An image state outside a dielectric in a pressing field and a parallel magnetic field

The image charge is 0.5, so v = 0.125/z. In atomic units H = −½ d²/dz² + V on the continuum z > 0, with a hard wall at 0 and V = −v + 0.001z + 0.0008z², for B = 0.04 and an orbit centred on the wall. Enclose E, the third level.

Bounds are rounded outwards (lower ones down, upper ones up), and coefficients so as to lower each tangent and raise the parabola; even an exact value may get a small safety margin. Gaps and percentages come from the printed numbers.

Since V ≥ −0.125/z, the Coulomb level with two nodes, n = 3, gives E ≥ −0.125²/(2·3²) = −1/1152. V is convex in 1/z, so it lies above its tangent at z = 8.2, 0.1777 − 1.075/z. Hence E ≥ 0.1777 − 1.075²/(2·3²) ≥ 0.1134. V is concave in z², so it lies below the parabola −0.0096 + 0.0008779z² that touches at z = 12. Its frequency is ω = √0.0017558, so E ≤ −0.0096 + 5.5ω ≤ 0.2209.

Some values, each from the unrounded v:
z | V | tangent | parabola
0.3 | −0.416 | −3.41 | −0.00952
1 | −0.123 | −0.897 | −0.00872
3 | −0.0315 | −0.181 | −0.00170
5 | 0 | −0.0373 | 0.0123
8 | 0.0436 | 0.0433 | 0.0466
10 | 0.0775 | 0.0702 | 0.0782
20 | 0.334 | 0.124 | 0.342
30 | 0.746 | 0.142 | 0.781
50 | 2.05 | 0.156 | 2.19

Temple's E ≥ ⟨H⟩ − variance/(ρ − ⟨H⟩) needs a floor ρ under all but three levels. The tangent at z = 9.5, with n = 4, gives 0.2355 − 1.588²/(2·4²) ≥ 0.1566, which is below E. Counting nodes in a staircase below V gives ρ = 0.2886.

Lehmann's and Ritz's bounds from z (1 + (α − 0.125)z)exp(−αz), with a geometric sequence of α chosen afresh in each row. The moments (uncertified) are Ritz's, and the variance is that of the mixture with the highest Temple bound. Gaps are relative to the last ⟨v⟩.
functions | first α | ratio | ⟨z⟩ | ⟨v⟩ | variance | lower | upper | gap/⟨v⟩ | seconds, given the α
3 | 0.33 | 1.3 | 9.77 | 0.0381 | 0.0042 | 0.12 | 0.26 | 6.3 | 0.02
4 | 0.4 | 1.2 | 11.5 | 0.0221 | 0.0034 | 0.171 | 0.226 | 2.5 | 0.03
5 | 0.4 | 1.3 | 11.0 | 0.0224 | 0.0022 | 0.187 | 0.219 | 1.4 | 0.03
7 | 0.4 | 1.2 | 10.1 | 0.0227 | 5.3e-4 | 0.2046 | 0.2101 | 0.25 | 0.1
10 | 0.2 | 1.2 | 10.2 | 0.0223 | 1.6e-4 | 0.2074 | 0.2092 | 0.081 | 0.05
14 | 0.3 | 1.2 | 10.2 | 0.0221 | 1.4e-5 | 0.20875 | 0.20888 | 0.0059 | 0.07
19 | 0.2 | 1.2 | 10.2 | 0.0221 | 3.4e-6 | 0.208843 | 0.208870 | 0.0012 | 0.1

So 0.208843 ≤ E ≤ 0.208870. Half of the variance comes from z < 19 with three functions, and from z < 18 with 19. Relative to ⟨v⟩, the earlier lower bounds fall short of the best upper one by 949% (Coulomb) and 432% (tangent).

Some low levels:
level | tangent | parabola | lower | upper
1 | 0.01676 | 0.04417 | 0.033839 | 0.033842
2 | 0.068 | 0.13554 | 0.123594 | 0.123602
3 | 0.1134 | 0.2209 | 0.208843 | 0.208870
No close enclosure was found for one more case.